Two-electron density-matrix bounds for cyclic Ge₃ with Ge1–Ge2 and Ge2–Ge3 at 2.5 Å, (10e, 10o)

The model geometry is C2v, with these bond lengths in Å: Ge1–Ge2, Ge2–Ge3 2.30; Ge1–Ge3 2.98. From there Ge1–Ge2 and Ge2–Ge3 are set to 2.5 Å, with the other exactly given coordinates fixed. H is the Coulomb Hamiltonian of 10 electrons in the 10 natural orbitals of a ¹A₁ CASSCF/def2-SVP solution, with 43 inner orbitals (18 a₁, 5 a₂, 7 b₁, 13 b₂) kept full. This finite model is defined by its integrals in double precision, and its lower bounds say nothing about the continuum.

Orbitals (C2v labels; main atomic weights):
1 (b₂): σ*(Ge1–Ge3); Ge1/Ge3 4s 88%, Ge1/Ge3 4p 10%
2 (a₁): σ(Ge1–Ge2, Ge2–Ge3); Ge1/Ge3 4p 48%, Ge2 4s 41%
3 (b₂): σ(Ge1–Ge2, Ge2–Ge3); Ge1/Ge3 4p 50%, Ge2 4p 48%
4 (a₁): mixed; Ge1/Ge3 4p 35%, Ge2 4p 33%, Ge2 4s 28%
5 (b₁): π(Ge–Ge); Ge1/Ge3 4p 63%, Ge2 4p 36%
6 (a₁): σ(Ge1–Ge3); Ge1/Ge3 4p 66%, Ge2 4p 23%
7 (a₂): π*(Ge1–Ge3); Ge1/Ge3 4p 97%
8 (b₁): π*(Ge1–Ge2, Ge2–Ge3); Ge2 4p 63%, Ge1/Ge3 4p 35%
9 (b₂): σ*(Ge–Ge); Ge1/Ge3 4p 46%, Ge2 4p 42%
10 (a₁): σ*(Ge1–Ge2, Ge2–Ge3); Ge1/Ge3 4p 40%, Ge2 4p 35%

The determinant Φ with occupations |2222200000⟩ lies at −6225.2457 hartree. E is H's lowest singlet eigenvalue, in millihartree (mEh) from there, and −E will be called the correlation energy. How closely does each positivity condition bound E, and what does it forbid?

Energy bounds are rounded outwards (lower ones down, upper ones up). The gaps and percentages that follow come from the printed numbers, and are rounded down where marked ≥.

⟨H⟩ is linear in the one- and two-electron density matrices (the moments), so its minimum under conditions that every state obeys is a lower bound, here certified in interval arithmetic. The minimizing moments are called the optimum. With annihilators a, occupations n = a†a and their total N, ⟨B†B⟩ ≥ 0 for any linear combination B of monomials aa (D), a†a† (Q) or a†a (G). For aaa (T1) or a†aa (T2), the three-electron terms cancel in ⟨B†B + BB†⟩ ≥ 0. The moments are spin-invariant, and obey the sum rules ⟨X(N − 10)⟩ = ⟨XS_z⟩ = 0 for X = 1 or a†a. So the 10 electrons form 15 singlet and 30 triplet pairs, as do the 10 holes. The 737 distinct moments fill blocks of these sizes.
operators | A₁ | A₂ | B₁ | B₂
D, Q, spin 0 | 20 | 10 | 11 | 14
D, Q, spin 1 | 10 | 10 | 11 | 14
G, spin 0 | 30 | 20 | 22 | 28
G, spin 1 | 30 | 20 | 22 | 28
T1, spin 1/2 | 88 | 77 | 78 | 87
T1, spin 3/2 | 26 | 34 | 30 | 30
T2, spin 1/2 | 268 | 232 | 236 | 264
T2, spin 3/2 | 114 | 111 | 108 | 117

H couples Φ by V = 64 mEh to a function with occupations |2222002000⟩ that lies Δ = 254 above it, so those two alone reach about Δ/2 − √(V² + Δ²/4) = −15. Full CI (4,960 ¹A₁ functions) gives a state Ψ with the leading weights |2222200000⟩ 0.840, |2222002000⟩ 0.024, |2220220000⟩ 0.016, |2212111000⟩ 0.014, |2221110100⟩ 0.013, |2211210010⟩ 0.0082 and occupations 1.990, 1.977, 1.919, 1.906, 1.863, 0.106, 0.095, 0.062, 0.048, 0.034. Ψ proves E ≤ −107.730 and is numerically exact, so a lower bound's gap to that is its own slack. Among cheaper upper bounds, CISD (100 functions) gives −93.6, CISDT (526 functions) gives −97.7 and CISDTQ (1,703 functions) gives −106.72.

In the ladder, Pauli caps each spin orbital at one electron. An eigenvalue is the least value of a condition's mean square over B with coefficients of norm 1, and the last column has those below −10⁻⁵ of the next two conditions, at each optimum.
conditions | E ≥ | gap | gap over −E | seconds | eigenvalues
D | −3491 | 3383.27 | 3141% | 0.2 | Q −3.8, G −19
D+Pauli | −2511 | 2403.27 | 2231% | 0.2 | Q −1.0, G −6.8
DQ | −1384 | 1276.27 | 1185% | 0.2 | G −3.8, T1 −0.50
DG | −158.8 | 51.07 | 47% | 0.2 | Q −0.12, T1 −0.11
DQG | −144.1 | 36.37 | 34% | 0.3 | T1 −0.032, T2 −0.046
DQG+T1 | −125.71 | 17.98 | 17% | 0.8 | T2 −0.015
DQG+T2 | −109.702 | 1.972 | 1.8% | 6.6 | –
DQG+T1+T2 | −109.702 | 1.972 | 1.8% | 7.6 | –

D alone lets orbital 1 [σ*(Ge1–Ge3)] hold 4.78 electrons, and Pauli closes 29% of the D gap.

The D+Pauli optimum violates Q, for example on orbitals 1 [σ*(Ge1–Ge3)] and 3 [σ(Ge1–Ge2, Ge2–Ge3)]. For B = a†₁↑a†₃↑, B†B = (1−n₁↑)(1−n₃↑) = 1 − n₁↑ − n₃↑ + n₁↑n₃↑ has the rounded mean 0.000 in Ψ, but −0.958 in that optimum. In all, Q closes 47% of the D+Pauli gap. Imposing this inequality alone gives E ≥ −2486, or 2.2% of the gain from Q. All of Q on these 2 orbitals gives E ≥ −2410, or 9.0% of that gain.

The DQ optimum violates G, for example on orbitals 3 [σ(Ge1–Ge2, Ge2–Ge3)], 6 [σ(Ge1–Ge3)] and 10 [σ*(Ge1–Ge2, Ge2–Ge3)]. Take B₁ = a†₃↑a₁₀↑ and B₂ = a†₃↑a₆↑.
rounded mean of | Ψ | DQ
B₁†B₁ = (1−n₃↑)n₁₀↑ = n₁₀↑ − n₃↑n₁₀↑ | 0.007 | −0.222
B₂†B₂ = (1−n₃↑)n₆↑ = n₆↑ − n₃↑n₆↑ | 0.021 | −0.306
B₁†B₂ = (1 − n₃↑)a†₁₀↑a₆↑ | 0.009 | −0.763
The last column's −0.306 for B₂ is already impossible, and the cross term makes it worse. For B = B₁ + B₂, ⟨B†B⟩ = −0.222 − 0.306 − 2×0.763 = −2.054, against 0.046 in Ψ. In all, G closes 97% of the DQ gap. Imposing this 2×2 block alone gives E ≥ −1351, or 2.7% of the gain from G. All of G on these 3 orbitals gives E ≥ −1336, or 3.9% of that gain.

The DG optimum violates Q, for example on orbitals 3 [σ(Ge1–Ge2, Ge2–Ge3)], 4 [mixed] and 6 [σ(Ge1–Ge3)]. Take B₁ = a†₆↑a†₆↓, B₂ = a†₄↑a†₄↓ and B₃ = a†₃↑a†₃↓.
rounded mean of | Ψ | DG
B₁†B₁ = (1−n₆↑)(1−n₆↓) = 1 − n₆↑ − n₆↓ + n₆↑n₆↓ | 0.923 | 0.869
B₂†B₂ = (1−n₄↑)(1−n₄↓) = 1 − n₄↑ − n₄↓ + n₄↑n₄↓ | 0.028 | 0.046
B₃†B₃ = (1−n₃↑)(1−n₃↓) = 1 − n₃↑ − n₃↓ + n₃↑n₃↓ | 0.017 | 0.022
B₁†B₂ = a₆↓a₆↑a†₄↑a†₄↓ = a†₄↑a†₄↓a₆↓a₆↑ | −0.128 | −0.171
B₁†B₃ = a₆↓a₆↑a†₃↑a†₃↓ = a†₃↑a†₃↓a₆↓a₆↑ | −0.082 | −0.128
B₂†B₃ = a₄↓a₄↑a†₃↑a†₃↓ = a†₃↑a†₃↓a₄↓a₄↑ | 0.012 | −0.013
For B = B₁ + 2B₂ + 2B₃, the last column gives ⟨B†B⟩ = 0.869 + 4×0.046 + 4×0.022 − 4×0.171 − 4×0.128 − 8×0.013 = −0.159, against 0.359 in Ψ. In all, Q closes 29% of the DG gap. Imposing this 3×3 block alone gives E ≥ −158.5, or 2.0% of the gain from Q. All of Q on these 3 orbitals gives E ≥ −158.5, or 2.0% of that gain.

The DQG optimum violates T1, for example on orbitals 5 [π(Ge–Ge)], 7 [π*(Ge1–Ge3)] and 8 [π*(Ge1–Ge2, Ge2–Ge3)]. Take B₁ = a₈↑a₇↓a₇↑ and B₂ = a₈↑a₅↓a₅↑ (braces are anticommutators).
rounded mean of | Ψ | DQG
{B₁†, B₁} = n₇↑n₇↓n₈↑ + (1−n₇↑)(1−n₇↓)(1−n₈↑) = 1 − n₇↑ − n₇↓ − n₈↑ + n₇↑n₇↓ + n₇↑n₈↑ + n₇↓n₈↑ | 0.909 | 0.918
{B₂†, B₂} = n₅↑n₅↓n₈↑ + (1−n₅↑)(1−n₅↓)(1−n₈↑) | 0.036 | 0.022
{B₁†, B₂} = [n₈↑ + (1−n₈↑)]a†₇↑a†₇↓a₅↓a₅↑ = a†₇↑a†₇↓a₅↓a₅↑ | −0.154 | −0.174
In the last column the cross term's size exceeds the Cauchy–Schwarz limit √(0.918×0.022) = 0.142. For B = B₁ + 4B₂, ⟨B†B + BB†⟩ = 0.918 + 16×0.022 − 8×0.174 = −0.122, against 0.253 in Ψ. In all, T1 closes 51% of the DQG gap. Imposing this 2×2 block alone gains next to nothing. All of T1 on these 3 orbitals gives E ≥ −143.8, or 1.6% of the gain from T1.

The DQG optimum violates T2, for example on orbitals 4 [mixed], 5 [π(Ge–Ge)], 6 [σ(Ge1–Ge3)] and 8 [π*(Ge1–Ge2, Ge2–Ge3)]. Take B₁ = a†₅↓a₈↑a₄↑ and B₂ = a†₈↓a₈↑a₆↑.
rounded mean of | Ψ | DQG
{B₁†, B₁} = n₄↑(1−n₅↓)n₈↑ + (1−n₄↑)n₅↓(1−n₈↑) = n₅↓ − n₄↑n₅↓ + n₄↑n₈↑ − n₅↓n₈↑ | 0.040 | 0.047
{B₂†, B₂} = n₆↑n₈↑(1−n₈↓) + (1−n₆↑)(1−n₈↑)n₈↓ | 0.012 | −0.001
{B₁†, B₂} = [n₈↑ + (1−n₈↑)]a†₄↑a†₈↓a₆↑a₅↓ = a†₄↑a†₈↓a₆↑a₅↓ | 0.013 | 0.019
The last column's −0.001 for B₂ is already impossible, and the cross term makes it worse. For B = B₁ − 2B₂, ⟨B†B + BB†⟩ = 0.047 − 4×0.001 − 4×0.019 = −0.033, against 0.036 in Ψ. In all, T2 closes 95% of the DQG gap. Imposing this 2×2 block alone gains next to nothing. All of T2 on these 4 orbitals gives E ≥ −143.6, or 1.5% of the gain from T2.

The DQG+T1 optimum violates T2, for example on orbitals 4 [mixed], 5 [π(Ge–Ge)], 6 [σ(Ge1–Ge3)], 7 [π*(Ge1–Ge3)], 8 [π*(Ge1–Ge2, Ge2–Ge3)] and 9 [σ*(Ge–Ge)]. Take B₁ = a†₉↓a₇↑a₄↑, B₂ = a†₆↓a₈↑a₄↑ and B₃ = a†₄↓a₅↑a₄↑.
rounded mean of | Ψ | DQG+T1
{B₁†, B₁} = n₄↑n₇↑(1−n₉↓) + (1−n₄↑)(1−n₇↑)n₉↓ = n₉↓ + n₄↑n₇↑ − n₄↑n₉↓ − n₇↑n₉↓ | 0.0465 | 0.0534
{B₂†, B₂} = n₄↑(1−n₆↓)n₈↑ + (1−n₄↑)n₆↓(1−n₈↑) | 0.0376 | 0.0417
{B₃†, B₃} = n₄↑(1−n₄↓)n₅↑ + (1−n₄↑)n₄↓(1−n₅↑) | 0.0136 | 0.0058
{B₁†, B₂} = [n₄↑ + (1−n₄↑)]a†₆↓a†₇↑a₉↓a₈↑ = a†₆↓a†₇↑a₉↓a₈↑ | −0.0035 | −0.0062
{B₁†, B₃} = [n₄↑ + (1−n₄↑)]a†₄↓a†₇↑a₉↓a₅↑ = a†₄↓a†₇↑a₉↓a₅↑ | −0.0102 | −0.0125
{B₂†, B₃} = [n₄↑ + (1−n₄↑)]a†₄↓a†₈↑a₆↓a₅↑ = a†₄↓a†₈↑a₆↓a₅↑ | 0.0134 | 0.0150
For B = B₁ − B₂ + 4B₃, the last column gives ⟨B†B + BB†⟩ = 0.0534 + 0.0417 + 16×0.0058 + 2×0.0062 − 8×0.0125 − 8×0.0150 = −0.0197, against 0.1199 in Ψ. In all, T2 closes 89% of the DQG+T1 gap. Imposing this 3×3 block alone gains next to nothing. All of T2 on these 6 orbitals gives E ≥ −125.57, or 0.9% of the gain from T2.

The optima's moments, here and above, are uncertified. In this selection, n with no arrow counts both spins, and S is an orbital's spin.
rounded mean of | Ψ | DQG+T1+T2 | DQG+T1 | DQG | DQ
n₁ | 1.990 | 1.989 | 1.977 | 1.964 | 1.000
n₂ | 1.977 | 1.974 | 1.962 | 1.949 | 1.000
n₃ | 1.919 | 1.912 | 1.868 | 1.874 | 1.000
n₄ | 1.906 | 1.901 | 1.886 | 1.880 | 1.000
n₅ | 1.863 | 1.854 | 1.835 | 1.826 | 1.000
n₆ | 0.106 | 0.114 | 0.160 | 0.164 | 1.000
n₇ | 0.095 | 0.101 | 0.133 | 0.128 | 1.000
n₈ | 0.062 | 0.068 | 0.082 | 0.102 | 1.000
n₉ | 0.048 | 0.051 | 0.054 | 0.062 | 1.000
n₁₀ | 0.034 | 0.036 | 0.042 | 0.052 | 1.000
a†₇↑a†₇↓a₅↓a₅↑ | −0.154 | −0.155 | −0.176 | −0.174 | −0.007
a†₆↑a†₆↓a₄↓a₄↑ | −0.128 | −0.130 | −0.144 | −0.152 | −0.083
a†₈↑a†₈↓a₅↓a₅↑ | −0.089 | −0.091 | −0.104 | −0.106 | 0.005
S₅·S₇ | −0.017 | −0.016 | −0.016 | −0.019 | 0.266
S₅·S₈ | −0.016 | −0.016 | −0.015 | −0.015 | −0.030

So −109.702 ≤ E ≤ −107.730. CISD provably holds at least 93.6/144.1 ≥ 64.9% of the correlation energy by DQG, and 93.6/109.702 ≥ 85.3% by DQG+T1+T2.